Frustrating spins 2 and 5/2 on an edge-capped tetrahedron

Sites 1, 2, 5 have spin s = 2; sites 3, 4 have spin s = 5/2. H = Σ J Sᵢ·Sⱼ over 8 bonds:
J = 4 on 2–3, 2–4
J = 1 on 1–2, 2–5
J = x on 1–3, 1–4, 1–5, 3–4
As x rises from 0, bound the first point x* at which the ground state's total spin changes.

Bounds are rounded outwards (lower ones down, upper ones up), and the intercepts and slopes of the states' lines are rounded up. Percentages come from the printed bounds.

Write H = A + xB. For x ≤ 0, Lieb–Mattis applies to the sublattices {1,3,4,5} and {2}, of spins 2×2 + 2×5/2 = 9 and 2, so S = 7. Let E be the lowest energy with S = 7, and F that of the other 11 sectors. Certified diagonalization (<0.1 s) gives, at x = 0:
S | multiplets | energy ≥ | slope ⟨B⟩ ≤
3 | 85 | −48.001 | 0.251
4 | 82 | −49.665 | 3.639
5 | 70 | −51.371 | 8.052
6 | 53 | −53.109 | 13.485
7 | 35 | −54.874 | 19.931
8 | 20 | −34.486 | 19.777
9 | 10 | −10.637 | 19.791
10 | 4 | 16.822 | 19.958
The 4 sectors left out have energy ≥ −46.001.

Split B into solvable pieces, with S(…) summing spins:
  0.5 S(1,3,4)² ≥ 0
  S₁·S₅ ≥ −2×(2 + 1) = −6
Subtract the squares' s(s+1) terms, 0.5×6 + 1×8.75 = 11.75. So B ≥ −6 − 11.75 = −17.75. By Weyl, F ≥ −53.109 − 17.75x while E's state at x = 0 gives E ≤ −54.873 + 19.931x, so x* ≥ 1.764/37.681 ≥ 0.0468.

E and F are concave, so they lie above their chords and below their states' lines ⟨A⟩ + x⟨B⟩. The spin holds while one of E's lines is under F's chords, and has changed once one of F's lines is under E's chords. A coarse scan first finds the spin changed at x = 0.5, so start there.
x = 0.5: E ≥ −44.941 with line −54.832 + 19.783x, and F ≥ −52.344 (S = 3) with line −47.598 − 9.49x.
  −54.873 + 19.931x minus F's chord is −1.764 at 0 and 7.4365 at 0.5, so x* ≥ 0.5×1.764/9.2005 ≥ 0.095.
  −47.598 − 9.49x minus E's chord is 7.276 at 0 and −7.402 at 0.5, so x* ≤ 0.5×7.276/14.678 ≤ 0.25.
x = 0.2: E ≥ −50.892 with line −54.868 + 19.884x, and F ≥ −50.672 (S = 6) with line −52.949 + 11.39x.
  [0, 0.2] is safe: at worst, at 0.2, −50.891 < −50.672.
  −54.868 + 19.884x minus F's chord is −0.2192 at 0.2 and 7.418 at 0.5, so x* ≥ 0.2 + 0.3×0.2192/7.6372 ≥ 0.208.
  −52.949 + 11.39x minus E's chord is 0.221 at 0.2 and −2.313 at 0.5, so x* ≤ 0.2 + 0.3×0.221/2.534 ≤ 0.227.
x = 0.23: E ≥ −50.2955 with line −54.8666 + 19.8749x, and F ≥ −50.3321 (S = 6) with line −52.9247 + 11.2727x.
  −54.8666 + 19.8749x minus F's chord is −0.21962 at 0.2 and 0.036727 at 0.23, so x* ≥ 0.2 + 0.03×0.21962/0.256347 ≥ 0.2257.
  −52.9247 + 11.2727x minus E's chord is 0.22184 at 0.2 and −0.036479 at 0.23, so x* ≤ 0.2 + 0.03×0.22184/0.258319 ≤ 0.2258.

So 0.2257 ≤ x* ≤ 0.2258. The width is 0.044% of the lower end, and Weyl's bound reached 21% of that end. To first order in x, S = 6 would cross at (−53.109 + 54.874)/(19.931 − 13.485) ≈ 0.274. Classical spins start to cant near 0.250. Further diagonalization finds a ground state with S = 6 at x = 0.227; S = 3 at x = 0.5, 1, 1.5 and 2; S = 2 at x = 3; S = 1 at x = 5; S = 0 at x = 10.